Density-matrix bounds for the cyano radical (CN) as its bond stretches, (9e, 8o)

The bond length is set to r = 1, 1.17, 1.4, 1.7, 2, 2.3 and 2.9 Å. At each point H is the Coulomb Hamiltonian of 9 electrons in the 8 natural orbitals of a ²A₁ CASSCF/def2-TZVP solution, with 2 inner orbitals (2 a₁) kept full. The orbitals are instead those of ²B₁ at 1.7, 2, 2.3 and 2.9 Å. This finite model is defined by its integrals in double precision, and its lower bounds say nothing about the continuum.

Orbitals at 1.17 Å (C2v labels; main atomic weights):
1 (a₁): σ; N 2s 65%, C 2p 18%
2 (a₁): σ; N 2p 60%, C 2s 27%
3 (b₁), 4 (b₂): π; N 2p 55%, C 2p 45%
5 (a₁): σ on C; C 2p 48%, C 2s 36%
6 (b₁), 7 (b₂): π*; C 2p 55%, N 2p 44%
8 (a₁): σ*; C 2p 30%, N 2p 25%, C 2s 22%

E(r) is H's lowest doublet eigenvalue, in millihartree (mEh) from −92.214 hartree. The correlation energy will mean its depth below Φ, the high-spin determinant of these orbitals with most weight in that state. How do the lower bounds hold up along this path, and what do they prove about its shape?

Energy bounds are rounded outwards (lower ones down, upper ones up). The gaps and percentages that follow come from the printed numbers.

⟨H⟩ is linear in the one- and two-electron density matrices (the moments), so its minimum under conditions that every state obeys is a lower bound, here certified in interval arithmetic. The minimizing moments are called the optimum. With annihilators a, occupations n = a†a and their total N, ⟨B†B⟩ ≥ 0 for any linear combination B of monomials aa (D), a†a† (Q) or a†a (G). For aaa (T1) or a†aa (T2), the three-electron terms cancel in ⟨B†B + BB†⟩ ≥ 0. With S_z = S = 1/2, the sum rules are ⟨X(N↑ − 5)⟩ = ⟨X(N↓ − 4)⟩ = ⟨XS₊⟩ = 0 for X = 1 or a†a.

Full CI gives the trial state Ψ, which is numerically exact, so the gaps below are the lower bounds' own slack.
r | state | natural occupations | weight of Φ | correlation energy | E ≤
1 Å | ²A₁ | 1.99 1.98 1.95 1.95 1.01 0.05 0.05 0.01 | 0.93 | 119 | −68.181
1.17 Å | ²A₁ | 1.99 1.96 1.92 1.92 1.02 0.08 0.08 0.02 | 0.89 | 159 | −158.869
1.4 Å | ²A₁ | 1.99 1.93 1.87 1.87 1.03 0.13 0.13 0.03 | 0.84 | 211 | −104.12
1.7 Å | ²B₁ | 1.99 1.96 1.92 1.79 0.97 0.22 0.08 0.08 | 0.81 | 187 | 4.18
2 Å | ²B₁ | 2.00 1.95 1.80 1.52 0.99 0.49 0.20 0.07 | 0.61 | 242 | 71.70
2.3 Å | ²B₁ | 2.00 1.95 1.57 1.24 1.00 0.76 0.43 0.05 | 0.37 | 318 | 98.747
2.9 Å | ²B₁ | 2.00 1.95 1.23 1.06 1.00 0.94 0.77 0.05 | 0.19 | 453 | 107.498
At 2.3 Å and 2.9 Å, Φ is a poor reference. It may lie well above the Hartree–Fock determinant, which would make the relative gaps there look smaller.

Lower bounds, with each gap as a share of the correlation energy:
r | DQ | DQG | DQG+T1 | DQG+T1+T2
1 Å | −781 (599%) | −81.63 (11%) | −74.47 (5.3%) | −68.765 (0.49%)
1.17 Å | −1150 (623%) | −179.9 (13%) | −169.21 (6.5%) | −160.131 (0.79%)
1.4 Å | −1526 (674%) | −138.4 (16%) | −122.86 (8.9%) | −106.85 (1.3%)
1.7 Å | −1874 (1004%) | −42.7 (25%) | −21.6 (14%) | 0.11 (2.2%)
2 Å | −2162 (923%) | 33.1 (16%) | 49.7 (9.1%) | 67.45 (1.8%)
2.3 Å | −2389 (782%) | 75.1 (7.4%) | 86.62 (3.8%) | 96.875 (0.59%)
2.9 Å | −2721 (624%) | 94.37 (2.9%) | 101.72 (1.3%) | 107.262 (0.052%)
mean seconds | 0.8 | 1.2 | 2.5 | 17

Next is the DQG optimum, uncertified. An eigenvalue is the least value of a condition's mean square over B with coefficients of norm 1 (– if above −10⁻⁵). At 1.4 Å, 1.7 Å, 2 Å, 2.3 Å and 2.9 Å another doublet is so close that the optimum may resemble a mixture of states.
r | DQG gap | largest difference from Ψ's occupations | T1 eigenvalue | T2 eigenvalue | gap closed by T1
1 Å | 13.449 | 0.021 | −0.0082 | −0.013 | 53%
1.17 Å | 21.031 | 0.045 | −0.013 | −0.020 | 51%
1.4 Å | 34.28 | 0.21 | −0.028 | −0.033 | 45%
1.7 Å | 46.88 | 0.39 | −0.045 | −0.059 | 45%
2 Å | 38.6 | 0.25 | −0.042 | −0.052 | 43%
2.3 Å | 23.647 | 0.19 | −0.046 | −0.068 | 49%
2.9 Å | 13.128 | 0.13 | −0.045 | −0.074 | 56%

At 1.17 Å, Ψ has the leading weights |22221000⟩ 0.894, |22111110⟩ 0.017, |22201020⟩ 0.015 (digits are occupations of that point's natural orbitals, in order). The DQG optimum violates T1, for example on orbitals 2 [σ], 3 [π], 5 [σ on C] and 6 [π*]. Take B₁ = a₆↓a₆↑a₅↓ and B₂ = a₆↓a₃↓a₂↑ (braces are anticommutators).
rounded mean of | Ψ | DQG
{B₁†, B₁} = n₅↓n₆↑n₆↓ + (1−n₅↓)(1−n₆↑)(1−n₆↓) = 1 − n₅↓ − n₆↑ − n₆↓ + n₅↓n₆↑ + n₅↓n₆↓ + n₆↑n₆↓ | 0.923 | 0.880
{B₂†, B₂} = n₂↑n₃↓n₆↓ + (1−n₂↑)(1−n₃↓)(1−n₆↓) | 0.005 | 0.001
{B₁†, B₂} = [n₆↓ + (1−n₆↓)]a†₅↓a†₆↑a₃↓a₂↑ = a†₅↓a†₆↑a₃↓a₂↑ | 0.044 | 0.064
In the last column the cross term's size exceeds the Cauchy–Schwarz limit √(0.880×0.001) = 0.030. For B = B₁ − 10B₂, ⟨B†B + BB†⟩ = 0.880 + 100×0.001 − 20×0.064 = −0.300, against 0.543 in Ψ. Alone, this 2×2 block gains next to nothing.

That optimum also violates T2, for example on orbitals 3, 4 [π] and 6, 7 [π*]. Take B₁ = a†₃↑a₄↓a₄↑ and B₂ = a†₆↑a₇↓a₄↑.
rounded mean of | Ψ | DQG
{B₁†, B₁} = (1−n₃↑)n₄↑n₄↓ + n₃↑(1−n₄↑)(1−n₄↓) = n₃↑ − n₃↑n₄↑ − n₃↑n₄↓ + n₄↑n₄↓ | 0.043 | 0.051
{B₂†, B₂} = n₄↑(1−n₆↑)n₇↓ + (1−n₄↑)n₆↑(1−n₇↓) | 0.012 | 0.000
{B₁†, B₂} = [n₄↑ + (1−n₄↑)]a†₄↓a†₆↑a₇↓a₃↑ = a†₄↓a†₆↑a₇↓a₃↑ | 0.015 | 0.018
In the last column B₂ has a mean square of about zero, which by Cauchy–Schwarz leaves no room for such a cross term. For B = B₁ − 2B₂, ⟨B†B + BB†⟩ = 0.051 + 4×0.000 − 4×0.018 = −0.021, against 0.031 in Ψ. Alone, this 2×2 block gains next to nothing.

At 1.7 Å, where the DQG gap is largest in mEh, Ψ has the leading weights |22221000⟩ 0.812, |22201200⟩ 0.058, |22111110⟩ 0.021. The DQG optimum violates T1, for example on orbitals 4 [π] and 6 [π*]. For B = a₆↑a₄↓a₄↑, {B†, B} = n₄↑n₄↓n₆↑ + (1−n₄↑)(1−n₄↓)(1−n₆↑) = 1 − n₄↑ − n₄↓ − n₆↑ + n₄↑n₄↓ + n₄↑n₆↑ + n₄↓n₆↑ has the mean 0.005 in Ψ, but −0.034 in that optimum. Alone, this inequality gives E ≥ −42.5, closing 0.4% of the gap.

That optimum also violates T2, for example on orbitals 4, 5 [π] and 8 [π*]. For B = a†₄↓a₈↑a₅↑, {B†, B} = (1−n₄↓)n₅↑n₈↑ + n₄↓(1−n₅↑)(1−n₈↑) = n₄↓ − n₄↓n₅↑ − n₄↓n₈↑ + n₅↑n₈↑ has the mean 0.005 in Ψ, but −0.025 in that optimum. Alone, this inequality gains next to nothing.

At 2.9 Å, Ψ has the leading weights |22221000⟩ 0.188, |22201200⟩ 0.154, |22111110⟩ 0.145. The DQG optimum violates T2, for example on orbitals 4 [π], 6 [π*] and 7 [σ*]. Take B₁ = a†₇↓a₆↓a₄↑ and B₂ = a†₇↓a₆↑a₄↓.
rounded mean of | Ψ | DQG
{B₁†, B₁} = n₄↑n₆↓(1−n₇↓) + (1−n₄↑)(1−n₆↓)n₇↓ = n₇↓ + n₄↑n₆↓ − n₄↑n₇↓ − n₆↓n₇↓ | 0.056 | 0.099
{B₂†, B₂} = n₄↓n₆↑(1−n₇↓) + (1−n₄↓)(1−n₆↑)n₇↓ | 0.052 | 0.009
{B₁†, B₂} = [(1−n₇↓) + n₇↓]a†₄↑a†₆↓a₆↑a₄↓ = a†₄↑a†₆↓a₆↑a₄↓ | 0.054 | 0.062
For B = B₁ − 2B₂, the last column gives ⟨B†B + BB†⟩ = 0.099 + 4×0.009 − 4×0.062 = −0.113, against 0.048 in Ψ. Alone, this 2×2 block, the better of two tried, gives E ≥ 94.40, closing 0.2% of the gap.

One point's lower bound and another's upper bound enclose E(2.9 Å) − E(1.17 Å), which the trial energies put at 266.367.
conditions | at least | at most | width over that
DQG | 94.37 − (−158.869) = 253.239 | 107.498 − (−179.9) = 287.398 | 13%
DQG+T1 | 101.72 − (−158.869) = 260.589 | 107.498 − (−169.21) = 276.708 | 6.1%
DQG+T1+T2 | 107.262 − (−158.869) = 266.131 | 107.498 − (−160.131) = 267.629 | 0.56%
DQG proves that 1.17 Å is the lowest of these points in this orbital space, whereas DQ cannot rule out 1 Å, 1.4 Å, 1.7 Å, 2 Å, 2.3 Å or 2.9 Å.